Inner projections for two fermions on a ring, with Lorentzian repulsion

Two spin-polarized fermions on a ring have H = ½(p₁² + p₂²) + V, with V = 0.8/(0.25 + r²) along the chord r, for unit radius. E is the lowest level with total angular momentum 0.

Bounds are rounded outwards (lower ones down, upper ones up). Gaps come from the printed numbers.

Write the state as f(r) times the free state with momenta −1 and 1. On f, H = 1 + K + V, and means ⟨…⟩ have the weight r²(4 − r²)^(1/2) on [0, 2]. Here Krᵏ = ¼k(k + 4) rᵏ − k(k + 1) rᵏ⁻², so Kr² = −6 + 3r² and Kr³ = −12r + (21/4)r³. Its levels are 0, 3, 8, … ⟨Krᵏ⟩ = 0 and ⟨r⟩ = μ = (64/15)/π ≈ 1.358122 give ⟨r²⟩ = 2, ⟨r³⟩ = (16/7)μ, ⟨r⁴⟩ = 5, ⟨r⁵⟩ = (128/21)μ, ⟨r⁶⟩ = 14, ⟨r⁷⟩ = (4096/231)μ and ⟨r⁸⟩ = 42.

Schwarz's inequality gives V ≥ |g⟩⟨g|/⟨g²/V⟩ for any g. Choosing g = (K − ε)f makes this weaker repulsion solvable: it lifts as many of K's levels above ε as the quadratic form G = ⟨fg⟩ + ⟨g²/V⟩ has negative directions. Try f = 1, with Kf = 0 and 1/V = (0.25 + r²)/0.8:
⟨(0.25 + r²)f²⟩ = ⟨1/4 + r²⟩ = 1/4 + 2 = 9/4.
So G = (45/16)ε² − ε, negative from 0 to 0.356. Hence E − 1 ≥ 0.355.

At ε = 0.452, one level must be lifted:
f = 1 + 0.24r² − 0.065r³
g = −1.892 + 0.78r + 0.61152r² − 0.31187r³
⟨fg⟩ ≈ ⟨−1.892 + 0.78r + 0.15744r² − 0.00169r³ + 0.0960648r⁴ − 0.1145976r⁵ + 0.02027155r⁶⟩ ≈ −0.70755
⟨g²/V⟩ ≈ ⟨1.118645 − 0.92235r + 3.9415826r² − 3.0224977r³ − 2.1671648r⁴ + 2.5484124r⁵ − 0.11030596r⁶ − 0.47678686r⁷ + 0.12157862r⁸⟩ ≈ 0.70679.
G ≈ −0.00076 < 0, so E − 1 ≥ 0.452. Bazley's projection on 1, 2, 4, 8 and 16 of K's eigenfunctions gives 0.355, 0.430, 0.4543, 0.457082 and 0.457127153.

Building f from the first n of 1, r², r³, …, with Rayleigh–Ritz in the same, encloses E − 1. Gaps are relative to V's shift of this level, about 0.457.
n | lower | upper | gap | time
2 | 0.430 | 0.461 | 6.8% | 7 ms
3 | 0.4526 | 0.4574 | 1.1% | 50 ms
4 | 0.45671 | 0.45714 | 0.094% | 10 ms
6 | 0.457116 | 0.457128 | 0.0026% | 20 ms
8 | 0.4571258 | 0.4571272 | 0.00031% | 30 ms
12 | 0.4571271651 | 0.4571271685 | 7.4×10⁻⁷% | 70 ms
So 1.4571271651 ≤ E ≤ 1.4571271685.